Boundary terms in a cluster bound for the extended Hubbard model of poly(vinylidene 3,4-thienylene)

An infinite chain of C6H4S units is modelled by one π orbital on each of the sites A, B, C, D, E, F (carbon); G (sulfur). Each cell's bonds, with the far end's cell offset in brackets, are of five types:
  α: A–B, with t = 2.6
  β: C–D, E–F, with t = 2.6
  γ: A–D, E–A(1), with t = 2.2
  δ: D–E, with t = 2.2
  ζ: C–G, F–G, with t = 1.7
Coordination numbers are 3 for A, D and E, 1 for B, and 2 for C, F and G.

  H = Σ_bonds [−t T_ij + V q_i q_j] + Σ_sites (U/2) q_i²,

with T_ij = Σ_σ (c†_iσ c_jσ + h.c.) and q_i = n_i − Z_i. Here V = 3 and U = 10; Z = 1 on A, B, C, D, E and F; Z = 2 on G. Energies are in eV. There are n = 8/7 electrons per site, or 8 per cell, and e is the ground-state energy per site.

Take the cluster A0 B0 C0 D0 E0 G0, with sites numbered 1 to 6 in that order. Sites are named by position, so B1 is site B of cell 1. Which equalities between the means of equivalent operators raise its lower bound on e most, once the weights of H's own terms are optimized?

Bounds are rounded outwards (lower ones down, upper ones up). Gaps and percentages come from the printed numbers.

Averaging a ground state over the lattice's symmetries keeps its energy and gives equivalent terms equal means. The equivalent sites are C ~ F and D ~ E. So if a cluster operator h has the same total coefficient, for each type of term, as one cell of H − μ Σ q_i, then 7e = ⟨h⟩, which is at least the lowest level λ of h over all sectors of particle number and Sᶻ. Each bound has its own best μ, and a cluster's means refer to a mixture of the lowest states of h with the right density. The cluster has the bonds α 12, β 34, γ 14, δ 45, ζ 36. Equal weights give
  h = −2.6 T_12 − 5.2 T_34 − 4.4 T_14 − 2.2 T_45 − 3.4 T_36 + 5(q_1² + q_2² + q_4² + q_5² + q_6²) + 10 q_3² + 3(q_1 q_2 + q_4 q_5) + 6(q_1 q_4 + q_3 q_4 + q_3 q_6) − μ[(q_1 + q_2 + q_4 + q_5 + q_6) + 2 q_3],
and e ≥ −1.9202 at μ ≈ −0.69. The largest sector has 400 states. Some of the means that should agree are (uncertified)
  q_4² 0.408, q_5² 0.047;
  q_4 0.047, q_5 0.012.
The optimized weights, at μ = 0.34, round to
  h = −2.6 T_12 − 5.2 T_34 − 4.4 T_14 − 2.2 T_45 − 3.4 T_36 + 5 q_1² + 5 q_2² + 10 q_3² + 10.05 q_4² − 0.05 q_5² + 5 q_6² + 3 q_1 q_2 + 6 q_3 q_4 + 6 q_1 q_4 + 3 q_4 q_5 + 6 q_3 q_6 − 0.34 q_1 − 0.34 q_2 − 0.68 q_3 − 0.53 q_4 − 0.15 q_5 − 0.34 q_6.
With 0, 1, 2, … electrons the lowest levels are about 82.72, 49.13, 24.78, 9.13, −2.61, −8.85, −12.041, −12.034, −12.024, −7.54, 1.08, 17.73, 45.96. The proved minimum gives e ≥ −12.0410/7 ≥ −1.7202. A separate certificate, not shown, has less rounded coefficients, and its own minimum over all particle numbers gives −1.7192.

Upper bounds come from trial states. Uncorrelated sites, filled at random so as to minimize just the on-site terms, have energy 0. A Hartree–Fock state (local spins up to 0.35, hardly any net spin) gives e ≤ −1.2596. Matrix-product states of bond dimension 16 and 40 give e ≤ −1.5768 and −1.5792. A gap is the distance from a lower bound to −1.5792, relative to the energy 1.5792 gained over the uncorrelated sites.

If operators O₁ and O₂ are equivalent in the lattice, a multiple of O₁ − O₂ may be added to h, and the best one forces ⟨O₁⟩ = ⟨O₂⟩. We write S_i for the spin at i, X_ij = Σ_σ (c†_iσ c_jσ + h.c.)(n_i,−σ − ½), Y_ij = Σ_σ (c†_iσ c_jσ + h.c.)(n_i,−σ − n_j,−σ)² and S_ij = ½ c†_i σ c_j + h.c. (σ being the Pauli matrices). For the five types of operator whose means disagree most, among simple ones on up to three orbitals, imposing just the most violated relation gives
  Y_56 − Y_46, with mean 0.123: e ≥ −1.7119;
  T_56 − T_46, with mean 0.121: e ≥ −1.7169;
  X_46 − X_56, with mean 0.063: e ≥ −1.7163;
  X_65 − X_64, with mean 0.046: e ≥ −1.7179;
  X_54 − X_45, with mean 0.040: e ≥ −1.7181.
Each step below makes such trials and keeps the best, reoptimizing all coefficients. An arrow is a translation, and ~ another symmetry.
step | O₁ | O₂ | their sites | ⟨O₁⟩, ⟨O₂⟩ before | both after | lower bound | its rise as a share of the starting gap
1 | Y_56 | Y_46 | E0 G0 ~ D0 G0 | −0.032, −0.155 | −0.115 | −1.7119 | 5.2%
2 | S_5·S_6 | S_4·S_6 | E0 G0 ~ D0 G0 | 0.001, −0.017 | −0.012 | −1.7077 | 3.0%
3 | S_4·S_56 | S_5·S_46 | D0 E0 G0 ~ E0 D0 G0 | 0.053, 0.029 | 0.041 | −1.7063 | 1.0%
4 | q_4 q_6 | q_5 q_6 | D0 G0 ~ E0 G0 | 0.00006, −0.015 | −0.005 | −1.7056 | 0.5%
5 | X_56 | X_46 | E0 G0 ~ D0 G0 | −0.013, −0.027 | −0.024 | −1.7053 | 0.2%
6 | X_45 | X_54 | D0 E0 ~ E0 D0 | 0.008, −0.003 | 0.004 | −1.7052 | 0.1%
7 | q_5 T_46 | q_4 T_56 | E0 D0 G0 ~ D0 E0 G0 | 0.050, 0.044 | 0.046 | −1.7051 | 0.1%

At step 2 the largest mismatch, 0.025 between q_5 q_6² and q_4 q_6², would have gained 0.0017, against 0.0042 for the one kept.

Optimizing the weights of H's terms imposes 2 relations and gives −1.7192. Whole families, with P_ij = c†_i↑ c†_i↓ c_j↓ c_j↑ + h.c. and R_kij = c†_k↑ c†_k↓ (c_i↓ c_j↑ + c_j↓ c_i↑) + h.c., add to that:
family | more relations | lower bound | share of that gap closed
+ S_i·S_j | 1 | −1.7086 | 7.6%
+ Y_ij | 1 | −1.7119 | 5.2%
+ X_ij | 3 | −1.7128 | 4.6%
+ T_ij | 1 | −1.7169 | 1.6%
+ S_k·S_ij | 1 | −1.7172 | 1.4%
+ q_k² S_i·S_j | 1 | −1.7172 | 1.4%
+ q_i q_j² | 3 | −1.7174 | 1.3%
+ q_i q_j | 1 | −1.7178 | 1.0%
+ q_k S_i·S_j | 1 | −1.7184 | 0.6%
+ q_i² q_j² | 1 | −1.7187 | 0.4%
+ R_kij | 1 | −1.7188 | 0.3%
+ q_k T_ij | 1 | −1.7188 | 0.3%
+ q_k² T_ij | 1 | −1.7189 | 0.2%
+ P_ij | 1 | −1.7189 | 0.2%
+ the families on up to two orbitals together | 12 | −1.7057 | 10%
+ the families on up to three orbitals together | 18 | −1.7047 | 10%
The first eight families' largest mismatches at the optimized weights are S_5·S_6 0.010 against S_4·S_6 −0.023; Y_56 −0.032 against Y_46 −0.155; X_46 −0.017 against X_56 −0.080; T_56 −0.218 against T_46 −0.339; S_4·S_56 0.057 against S_5·S_46 0.019; q_4² S_5·S_6 0.003 against q_5² S_4·S_6 −0.003; q_5 q_6² 0.025 against q_4 q_6² 0.002; q_4 q_6 −0.002 against q_5 q_6 −0.024.
The last row took 0.3 s from a warm start, and the seven chosen relations reach 97% of its gain over their starting point.

The gap 0.1255 of the best bound splits among the terms of H by the difference of their uncertified means:
term | coefficient per site | mean in the bound | in the best trial state | part of the gap
q_i² on A | 5/7 | 0.3156 | 0.2904 | −0.018
q_i² on B | 5/7 | 0.2184 | 0.2280 | 0.007
q_i² on C and F | 10/7 | 0.2635 | 0.2663 | 0.004
q_i² on D and E | 10/7 | 0.3412 | 0.3081 | −0.047
q_i² on G | 5/7 | 0.1519 | 0.1302 | −0.016
T_ij on α bonds | −13/35 | 1.4240 | 1.5337 | −0.041
q_i q_j on α bonds | 3/7 | −0.1825 | −0.1999 | −0.007
T_ij on β bonds | −26/35 | 1.3095 | 1.4812 | −0.128
q_i q_j on β bonds | 6/7 | −0.1651 | −0.1926 | −0.024
T_ij on γ bonds | −22/35 | 0.9557 | 0.5410 | 0.261
q_i q_j on γ bonds | 6/7 | −0.1288 | −0.0580 | 0.061
T_ij on δ bonds | −11/35 | 0.6898 | 0.6747 | 0.005
q_i q_j on δ bonds | 3/7 | −0.0849 | −0.0760 | 0.004
T_ij on ζ bonds | −17/35 | 0.6332 | 0.5380 | 0.046
q_i q_j on ζ bonds | 6/7 | −0.0762 | −0.0546 | 0.019

Result: −1.7047 ≤ e ≤ −1.5792 eV, a gap of 7.9%. The lower bound comes from adding the families on up to three orbitals together, by a separate certificate that is not shown. The best mean-field energy found, −1.2596, is too high by 0.3196 to 0.4451.